Hydrogen at the focus of a hard half spheroid

Let r₁ and r₂ be the distances from z = −0.5 and z = 0.5 on the axis. An electron is kept to r₁ + r₂ < 3 and z > 0, with ψ = 0 on the boundary and H = −½∇² − 1/r₂, in atomic units. Enclose E, the lowest level with L_z = 1, in the 3D continuum.

Bounds are rounded outwards (lower ones down, upper ones up), as are the least and greatest ratios before they are added. Gaps come from the printed numbers.

Removing the wall gives E ≥ −1/8. The ball of radius 0.5 about the nucleus fits inside, so a local-energy bound in it gives E ≤ 36.66. The ball of radius 1.5 contains the cavity, so a local-energy bound in it gives E ≥ 3.2310.

With ξ, η = (r₁ ± r₂) and ψ = (x + iy) f(ξ)g(η), 2r₁r₂(H − ε)ψ/ψ = α(ξ) + β(η), where
  αf = (1 − ξ²)f″ − 4ξf′ − (½εξ² + ξ)f,
  βg = (η² − 1)g″ + 4ηg′ + (½εη² − η)g.
For positive f and g that vanish at the wall, min α + min β ≥ 0 proves E ≥ ε, and max α + max β ≤ 0 proves E ≤ ε, since (H − ε)ψ/ψ then has one sign (Barta). Put ξ = 1 + 2t in f and η = 1 − t in g, with derivatives in t from now on. When a quotient's numerator and denominator are expanded in t^j(1 − t)^(n − j), it is a weighted mean of the ratios of their coefficients.

At ε = 6.2:
  αf = −(t + t²)f″ − (2 + 4t)f′ − (4.1 + 14.4t + 12.4t²)f, and a finite α needs f″(1) = −3f′(1),
  f = (1 − t)(18 + 19t − 17t² − 23t³ + 22t⁴ − 5t⁵) = 18 + t − 36t² − 6t³ + 45t⁴ − 27t⁵ + 5t⁶,
  α = (−75.8 − 127.1t + 214.9t² − 46.5t³ − 148.2t⁴ + 258.9t⁵ − 200.8t⁶ + 62t⁷)/(18 + 19t − 17t² − 23t³ + 22t⁴ − 5t⁵),
  with ratios −75.8/18 ≈ −4.211, −657.7/145 ≈ −4.536, −2139.5/475 ≈ −4.504, −3531.5/807 ≈ −4.376, −3380.2/770 ≈ −4.390, −1814/416 ≈ −4.361, −532.3/119 ≈ −4.473, −62.6/14 ≈ −4.471.
  βg = −(2t − t²)g″ − (4 − 4t)g′ + (2.1 − 5.2t + 3.1t²)g, and a finite β needs g″(1) = 0,
  g = (1 − t)(6 + 2t − t²) = 6 − 4t − 3t² + t³,
  β = (28.6 + 9t − 11.9t² + 11.4t³ − 3.1t⁴)/(6 + 2t − t²),
  with ratios 28.6/6 ≈ 4.767, 123.4/26 ≈ 4.746, 186.7/41 ≈ 4.554, 129/28 ≈ 4.607, 34/7 ≈ 4.857.
Since −4.54 + 4.55 > 0, E ≥ 6.2.

At ε = 6.6:
  αf = −(t + t²)f″ − (2 + 4t)f′ − (4.3 + 15.2t + 13.2t²)f,
  f = (1 − t)(7 + 10t − 10t² − 6t³ + 6t⁴ − t⁵) = 7 + 3t − 20t² + 4t³ + 12t⁴ − 7t⁵ + t⁶,
  α = (−36.1 − 47.4t + 52.6t² − 12.2t³ + 13.4t⁴ + 46.3t⁵ − 64t⁶ + 13.2t⁷)/(7 + 10t − 10t² − 6t³ + 6t⁴ − t⁵),
  with ratios −36.1/7 ≈ −5.157, −300.1/59 ≈ −5.086, −989.9/197 ≈ −5.025, −1723.7/339 ≈ −5.085, −1720.9/327 ≈ −5.263, −929.8/178 ≈ −5.224, −254.1/51 ≈ −4.982, −34.2/6 ≈ −5.700.
  βg = −(2t − t²)g″ − (4 − 4t)g′ + (2.3 − 5.6t + 3.3t²)g,
  g = (1 − t)(6 + 2t − t²) = 6 − 4t − 3t² + t³,
  β = (29.8 + 7t − 11.7t² + 12.2t³ − 3.3t⁴)/(6 + 2t − t²),
  with ratios 29.8/6 ≈ 4.967, 126.2/26 ≈ 4.854, 188.1/41 ≈ 4.588, 129/28 ≈ 4.607, 34/7 ≈ 4.857.
Since −4.98 + 4.97 < 0, E ≤ 6.6.

Polynomials fitted to flatten α and β do better, and are checked exactly. Numerical solutions guide the fits and each ε. The ranges are taken at ε ≈ E, and gaps are relative to the rise 6.49 above the free level. Degree 2 gave no enclosure.
degree | range of α | range of β | lower | upper | relative gap | seconds
3 | 4.7 | 0.21 | 5.3 | 11.7 | 0.99 | 0.2
4 | 0.75 | 0.11 | 6.04 | 6.74 | 0.11 | 0.2
6 | 0.021 | 0.0027 | 6.360 | 6.376 | 0.0025 | 0.1
8 | 2.1e-4 | 1.3e-4 | 6.36771 | 6.36795 | 3.7e-5 | 0.2
11 | 4.1e-7 | 1.1e-6 | 6.36783004 | 6.36783102 | 1.5e-7 | 0.2
15 | 2.5e-10 | 1.6e-9 | 6.3678305249 | 6.3678305262 | 2.0e-10 | 0.3
α and β approach the separation constants −4.718 and 4.718 (uncertified).

Varying the wall's ξ:
wall's ξ | lower | upper
2.4 | 10.90492 | 10.90493
3 | 6.36783 | 6.36784
3.8 | 3.64105 | 3.64106
4.6 | 2.31106 | 2.31107